TM gap above band 3 of a hexagonal photonic crystal of round rods, with plane group p31m

Light in the plane of an infinite crystal obeys −∇²E = (2πν)² εE, for the field perpendicular to the plane, where ν is 1 over the vacuum wavelength. The cell is spanned by two unit vectors 120° apart. With centres in fractional coordinates, ε = 9 in discs of radius 0.1 centred at (1/3, 2/3) and (2/3, 1/3); ε = 9 in discs of radius 0.05 centred at (0, 0.2), (0.2, 0) and (0.8, 0.8); and ε = 1 elsewhere. Bound max ν₃(k) and min ν₄(k) over the Brillouin zone.

Bounds, including that on |k|, are rounded outwards (lower ones down, upper ones up). So are the percentages that bound gap/midgap, which come from the printed bounds on ν.

Wave vectors are listed in the reciprocal basis, so exp(2πi G·r) is periodic for integers G = (h, j), and |G|² = (4/3)[h² + hj + j²]. The discs fill f = 2×π×0.1²/(√3/2) ≈ 0.07255 and 3×π×0.05²/(√3/2) ≈ 0.02721 of the cell. So ε has mean 1.798 and Fourier coefficients 8 × Σ f F S, where F = 2J₁(x)/x at x = 2π|G| × radius, and S is the mean of exp(−2πi G·r) over the centres. These are the first few, with each entry calculated from unrounded values:

G | G² | x | F | S | coefficient
(1, 0) | 4/3 | 0.73, 0.36 | 0.936, 0.984 | −0.5, 0.539 | −0.156
(1, 1) | 4 | 1.26, 0.63 | 0.815, 0.951 | 1, −0.064 − 0.438i | 0.460 − 0.091i
(2, 0) | 16/3 | 1.45, 0.73 | 0.759, 0.936 | −0.5, −0.206 | −0.262
(2, 1) | 28/3 | 1.92, 0.96 | 0.605, 0.889 | −0.5, −0.436 − 0.709i | −0.260 − 0.137i
(3, 0) | 12 | 2.18, 1.09 | 0.514, 0.859 | 1, −0.206 | 0.260
(2, 2) | 16 | 2.51, 1.26 | 0.393, 0.815 | 1, −0.436 − 0.709i | 0.151 − 0.126i
(3, 1) | 52/3 | 2.62, 1.31 | 0.357, 0.801 | −0.5, −0.064 − 0.438i | −0.115 − 0.076i

Write [g] for a function's matrix in the kept plane waves. Ritz's method, with [ε], gives upper bounds. By Cauchy–Schwarz, multiplication by a positive g is at least the operator that is [1/g]⁻¹ on those waves and 0 on the rest. Apply that to g = c − ε, with a constant c > 9. The omitted waves then decouple and see ε = c. So replacing [ε] by c − [1/g]⁻¹ gives lower bounds, so long as each omitted wave has |k + G|² ≥ cν².

Symmetry and time reversal leave 1/12 of the zone, a triangle with corners Γ = (0, 0), M = (1/2, 0) and K = (1/3, 1/3). There |k| ≤ 0.66667, so c = (least omitted |G| − 0.66667)²/0.93², rounded down, serves up to ν = 0.93. Where a coarse search puts the edges:

waves | next G² | c | ν₃ at Γ | ν₄ at M | time
13 | 16/3 | 3.12 | ≤ 0.751, no lower bound | ≤ 0.854, no lower bound | 4 ms
43 | 52/3 | 14.1 | [0.660, 0.724] | [0.730, 0.830] | 27 ms
121 | 48 | 45.3 | [0.7090, 0.7179] | [0.805, 0.816] | 0.2 s
349 | 388/3 | 132 | [0.7149, 0.7163] | [0.8117, 0.8134] | 1.5 s

With 349 waves, the symmetry points and corners have:

k | vacuum ν² | ν₃ | ν₄
Γ | 0, 4/3 (×6) | [0.714, 0.717] | [0.863, 0.866]
M | 1/3 (×2), 1 (×2) | [0.619, 0.622] | [0.811, 0.814]
K | 4/9 (×3), 16/9 (×3) | [0.534, 0.536] | [0.862, 0.864]

The quadratic form is convex in k. So on a triangle, the top Ritz value in the centre's three lowest states is greatest at a corner, and bounds ν₃ from above. Five triangles give ν₃ ≤ 0.7264:

corners | its ν there
Γ, (1/8, 0), (1/12, 1/12) | 0.7264, 0.7032, 0.7001
(1/12, 1/12), (1/4, 0), (1/6, 1/6) | 0.7015, 0.6717, 0.6475
(1/8, 0), (1/4, 0), (1/12, 1/12) | 0.7028, 0.6682, 0.7000
(1/6, 1/6), M, K | 0.6516, 0.6567, 0.5492
(1/4, 0), M, (1/6, 1/6) | 0.6688, 0.6296, 0.6558

For ν₄, take the lower-bound form, replace it by its tangent in k at the centre, and add a large penalty, of rank three, on its own three lowest states there. The least eigenvalue is then at most ν₄², and concave in k, so it's least at a corner. Five triangles give ν₄ ≥ 0.7940:

corners | its ν there
Γ, (1/4, 0), (1/6, 1/6) | 0.8331, 0.8270, 0.8273
(1/6, 1/6), (1/3, 1/12), K | 0.8319, 0.8126, 0.8450
(1/4, 0), M, (1/6, 1/6) | 0.8265, 0.7940, 0.8257
(1/3, 1/12), (5/12, 1/6), K | 0.8093, 0.8322, 0.8511
(1/3, 1/12), M, (5/12, 1/6) | 0.8204, 0.8007, 0.8251

Now bisect the worst cell repeatedly, each half keeping its parent's bound if that is better.

triangles | max ν₃ ≤ | min ν₄ ≥ | gap/midgap ≥ | time
1 + 1 | 0.8090 | 0.7720 | not proved | 0.7 s
5 + 5 | 0.7264 | 0.7940 | 8.8% | 3.1 s
20 + 20 | 0.7163 | 0.8112 | 12.4% | 11 s
20 + 80 | 0.7163 | 0.8117 | 12.4% | 38 s

So 0.7163 < ν < 0.8117 has no TM mode. Conversely ν₃ ≥ 0.7149 at Γ and ν₄ ≤ 0.8134 at M, which encloses both edges and limits the ratio to 12.9%. Before rounding, the cutoff's uncertainty in those two levels makes up nearly all of the enclosures' combined width. Those two Ritz states hold 72% and 49% of their electric energy where ε = 9.

TE modes fill this gap: band 2 runs from below 0.541 at M to above 0.929 at Γ.

With 151 waves and other sizes:

radius | max ν₃ | min ν₄
0.085, 0.035 | [0.785, 0.798] | [0.889, 0.903]
0.095, 0.045 | [0.732, 0.743] | [0.832, 0.846]
0.105, 0.055 | [0.684, 0.693] | [0.774, 0.786]
0.115, 0.065 | [0.642, 0.649] | [0.719, 0.729]

Raising ε anywhere lowers every frequency, so 0.743 < ν < 0.774 stays free of TM modes even if each radius errs independently by up to 0.005.